Stability against breakup of charges (+4, −1, −1, −1, −1) of masses (∞, 2, 2, 2, 1) in a plane

Five point charges move in a continuous plane, with H = Σ pᵢ²/2mᵢ + Σᵢ<ⱼ qᵢqⱼ/rᵢⱼ and ħ = 1. Particles 1 to 5 have charges +4, −1, −1, −1, −1 and masses ∞, 2, 2, 2, 1. E is the bottom of the spectrum. No exclusion principle is imposed, as if identical particles were bosons or all had different internal states. Labels such as 12 name groups of particles. Is there a bound state, and by how much?

All bounds are rounded outwards (lower ones down, upper ones up). Percentages come from the printed numbers and, except the first trial function's, are rounded down.

By the HVZ theorem the continuum starts at the lowest breakup into two fragments. A trial energy proves binding only against lower bounds on those. A fragment with no attraction counts as 0, and a pair with attraction −g/r and ν = 1/mᵢ + 1/mⱼ has −2g²/ν. Triples are bounded below by a verified local energy (Barta) or by their pairs, and quadruples by a splitting into triples. Upper bounds come from Gaussians or from their own breakups. Rounded outwards:
12, 13, 14: g = 4, ν = 0.5, energy −64
15: g = 4, ν = 1, energy −32
123, 124, 134: [−110.628, −110.394], at least 72% below its pair 12
125, 135, 145: [−84.779, −84.567], at least 32% below its pair 12
1234: [−142.991, −141.649]
1235, 1245, 1345: [−122.579, −121.583]

The breakups, up to symmetry, are:
fragments | their charges | energy
1234 + 5 | +1, −1 | [−142.991, −141.649]
1235 + 4 | +1, −1 | [−122.579, −121.583]
123 + 45 | +2, −2 | [−110.628, −110.394]
125 + 34 | +2, −2 | [−84.779, −84.567]
235 + 14 | −3, +3 | −64
234 + 15 | −3, +3 | −32
2345 + 1 | −4, +4 | 0
The lowest is 1234 + 5. If the lowest breakup has oppositely charged fragments, their 1/r tail binds them. Here every breakup is of that type. So the system is bound whatever a trial function gives.

A first trial function is exp(−Σ aᵢⱼrᵢⱼ²), with a₁₂ = a₁₃ = a₁₄ = 68, a₁₅ = 2.0 and the rest zero. Its kinetic energy is Σaν ≈ (3 × 68 × 0.5 + 2.0 × 1) ≈ 104.0. Each ⟨1/r⟩ is √(2π/Ω), where Ω is the pair's resistance in a network of conductances aᵢⱼ: Ω₁₂ = Ω₁₃ = Ω₁₄ = 0.01471, Ω₁₅ = 0.5000, Ω₂₃ = Ω₂₄ = Ω₃₄ = 0.02941, Ω₂₅ = Ω₃₅ = Ω₄₅ = 0.5147. The potential energy is −12 × 20.67 − 4 × 3.545 + 3 × 14.62 + 3 × 3.494 ≈ −207.9. The total, about −103.9, is 27% short of −142.991.

Sums of such Gaussians, symmetrized and with every aᵢⱼ locally optimized as a random search adds terms, under a growing cap on their widths, give in ball arithmetic the upper bounds U. Margins are relative, and rounded down.
Gaussians | U | margin below −142.991 | below −141.649 (no proof) | seconds
1 | −124.8 | −12.8% | −11.9% | 0.03
4 | −142.3 | −0.484% | 0.459% | 0.1
12 | −144.9 | 1.33% | 2.29% | 0.8
35 | −145.610 | 1.83% | 2.79% | 2.3
100 | −145.709 | 1.90% | 2.86% | 7.6
300 | −145.719 | 1.90% | 2.87% | 41

U first passes −142.991 with 12 Gaussians. The system is bound, by at least 2.72. A separate splitting of H into triples gives E ≥ −148.88, so the binding energy is at most 7.24.

In the last trial state (⟨1/r⟩ is rounded so as to raise the energy, and ⟨r⟩ is uncertified):
pairs | qᵢqⱼ | ⟨1/r⟩ | ⟨r⟩ | ⟨r⟩ of the pair alone
12, 13, 14 | −4 | 26.834 | 0.0797 | 0.0625
15 | −4 | 7.8170 | 0.295 | 0.125
23, 24, 34 | +1 | 14.395 | 0.121 | –
25, 35, 45 | +1 | 6.2189 | 0.314 | –